Masses 1, 4 and 4 with charges 1, 2 and 2 in a 2D trap, at coupling 0.2

In the 2D continuum (ħ = 1), with no exchange symmetry imposed,
H = p₁²/2 + p₂²/8 + p₃²/8 + r₁²/2 + r₂² + r₃² + 0.4/r₁₂ + 0.4/r₁₃ + 0.8/r₂₃.
Bound the lowest energy E.

Final and intermediate bounds are rounded outwards (lower ones down, upper ones up), with their coefficients rounded in the safe direction. Gaps come from the printed bounds.

1. No repulsion. Dropping the positive repulsion leaves independent oscillators, so E ≥ (1 + √2/2 + √2/2) ≥ 2.414.

2. Tangents. By convexity in r², g/r ≥ 3g/(2d) − gr²/(2d³):
d = 1.4: 0.4/r₁₂ ≥ 0.4285 − 0.146r₁₂²/2
d = 1.4: 0.4/r₁₃ ≥ 0.4285 − 0.146r₁₃²/2
d = 1.1: 0.8/r₂₃ ≥ 1.0909 − 0.602r₂₃²/2
The potential is then at least 1.9479 + Σ Kᵢⱼrᵢ·rⱼ/2, with K = [0.708, 0.146, 0.146; 0.146, 1.252, 0.602; 0.146, 0.602, 1.252].

3. A sum of squares. For symmetric B and the mass matrix M, Σ ‖(∇ⱼ + (Br)ⱼ)ψ‖²/(2mⱼ) ≥ 0 says that the kinetic energy plus r·BM⁻¹Br/2 is at least Σ Bᵢᵢ/mᵢ. B = [0.83, 0.1, 0.1; 0.1, 2.15, 0.55; 0.1, 0.55, 2.15] leaves
K − BM⁻¹B = [0.0141, −0.0045, −0.0045; −0.0045, 0.01075, 0.00075; −0.0045, 0.00075, 0.01075],
which is diagonally dominant, hence nonnegative. Dropping it, E ≥ 1.9479 + (0.83 + 2.15/4 + 2.15/4) ≥ 3.852.

4. A Gaussian trial state. In exp(−r·Cr/20), ⟨pᵢ²⟩ = Cᵢᵢ/10, and each Cartesian component has the covariance 5C⁻¹. A component of rᵢⱼ has the variance σ² = 5(C⁻¹ᵢᵢ + C⁻¹ⱼⱼ − 2C⁻¹ᵢⱼ), and ⟨1/rᵢⱼ⟩ = √(π/2)/σ. Take C = [7, 2, 2; 2, 19, 7; 2, 7, 19], whose leading minors are 7, 129, 2088, with C⁻¹ = [312, −24, −24; −24, 129, −45; −24, −45, 129]/2088.
Kinetic energy: 0.05(7 + 19/4 + 19/4) = 0.825
Trap: 5(312 + 2·129 + 2·129)/2088 ≤ 1.9828
Repulsion: √(208.8π)·(0.4/√489 + 0.4/√489 + 0.8/√348) ≤ 2.0250
So E ≤ 0.825 + 1.9828 + 2.0250 ≤ 4.833.

Result: 3.852 ≤ E ≤ 4.833. The gap is 40.6% of the trial energy's rise above step 1, 2.419.

Second case. With no exchange symmetry imposed,
H = p₁²/2 + p₂²/8 + p₃²/8 + r₁²/2 + r₂² + r₃² + 1/r₁₂ + 1/r₁₃ + 2/r₂₃.

1. No repulsion. As in the last case.

2. Tangents. By convexity in r², g/r ≥ 3g/(2d) − gr²/(2d³):
d = 1.6: 1/r₁₂ ≥ 0.9375 − 0.245r₁₂²/2
d = 1.6: 1/r₁₃ ≥ 0.9375 − 0.245r₁₃²/2
d = 1.4: 2/r₂₃ ≥ 2.1428 − 0.729r₂₃²/2
The potential is then at least 4.0178 + Σ Kᵢⱼrᵢ·rⱼ/2, with K = [0.51, 0.245, 0.245; 0.245, 1.026, 0.729; 0.245, 0.729, 1.026].

3. A sum of squares. B = [0.69, 0.18, 0.18; 0.18, 1.83, 0.76; 0.18, 0.76, 1.83] leaves
K − BM⁻¹B = [0.0177, 0.00425, 0.00425; 0.00425, 0.011975, 0.0012; 0.00425, 0.0012, 0.011975],
which is diagonally dominant, hence nonnegative. Dropping it, E ≥ 4.0178 + (0.69 + 1.83/4 + 1.83/4) ≥ 5.622.

4. A Gaussian trial state. Take C = [6, 3, 3; 3, 16, 9; 3, 9, 16], whose leading minors are 6, 87, 924, with C⁻¹ = [175, −21, −21; −21, 87, −45; −21, −45, 87]/924.
Kinetic energy: 0.05(6 + 16/4 + 16/4) = 0.7
Trap: 5(175 + 2·87 + 2·87)/924 ≤ 2.8301
Repulsion: √(92.4π)·(1/√304 + 1/√304 + 2/√264) ≤ 4.0516
So E ≤ 0.7 + 2.8301 + 4.0516 ≤ 7.582.

Result: 5.622 ≤ E ≤ 7.582. The gap is 37.9% of the trial energy's rise above step 1, 5.168.

Third case. With no exchange symmetry imposed,
H = p₁²/2 + p₂²/8 + p₃²/8 + r₁²/2 + r₂² + r₃² + 2/r₁₂ + 2/r₁₃ + 4/r₂₃.

1. No repulsion. As in the last case.

2. Tangents. By convexity in r², g/r ≥ 3g/(2d) − gr²/(2d³):
d = 1.8: 2/r₁₂ ≥ 1.6666 − 0.343r₁₂²/2
d = 1.8: 2/r₁₃ ≥ 1.6666 − 0.343r₁₃²/2
d = 1.72: 4/r₂₃ ≥ 3.4883 − 0.787r₂₃²/2
The potential is then at least 6.8215 + Σ Kᵢⱼrᵢ·rⱼ/2, with K = [0.314, 0.343, 0.343; 0.343, 0.87, 0.787; 0.343, 0.787, 0.87].

3. A sum of squares. B = [0.51, 0.31, 0.31; 0.31, 1.48, 0.93; 0.31, 0.93, 1.48] leaves
K − BM⁻¹B = [0.00585, −0.001875, −0.001875; −0.001875, 0.010075, 0.0027; −0.001875, 0.0027, 0.010075],
which is diagonally dominant, hence nonnegative. Dropping it, E ≥ 6.8215 + (0.51 + 1.48/4 + 1.48/4) ≥ 8.071.

4. A Gaussian trial state. Take C = [5, 3, 3; 3, 14, 10; 3, 10, 14], whose leading minors are 5, 61, 408, with C⁻¹ = [96, −12, −12; −12, 61, −41; −12, −41, 61]/408.
Kinetic energy: 0.05(5 + 14/4 + 14/4) = 0.6
Trap: 5(96 + 2·61 + 2·61)/408 ≤ 4.1667
Repulsion: √(40.8π)·(2/√181 + 2/√181 + 4/√204) ≤ 6.5368
So E ≤ 0.6 + 4.1667 + 6.5368 ≤ 11.304.

Result: 8.071 ≤ E ≤ 11.304. The gap is 36.4% of the trial energy's rise above step 1, 8.89.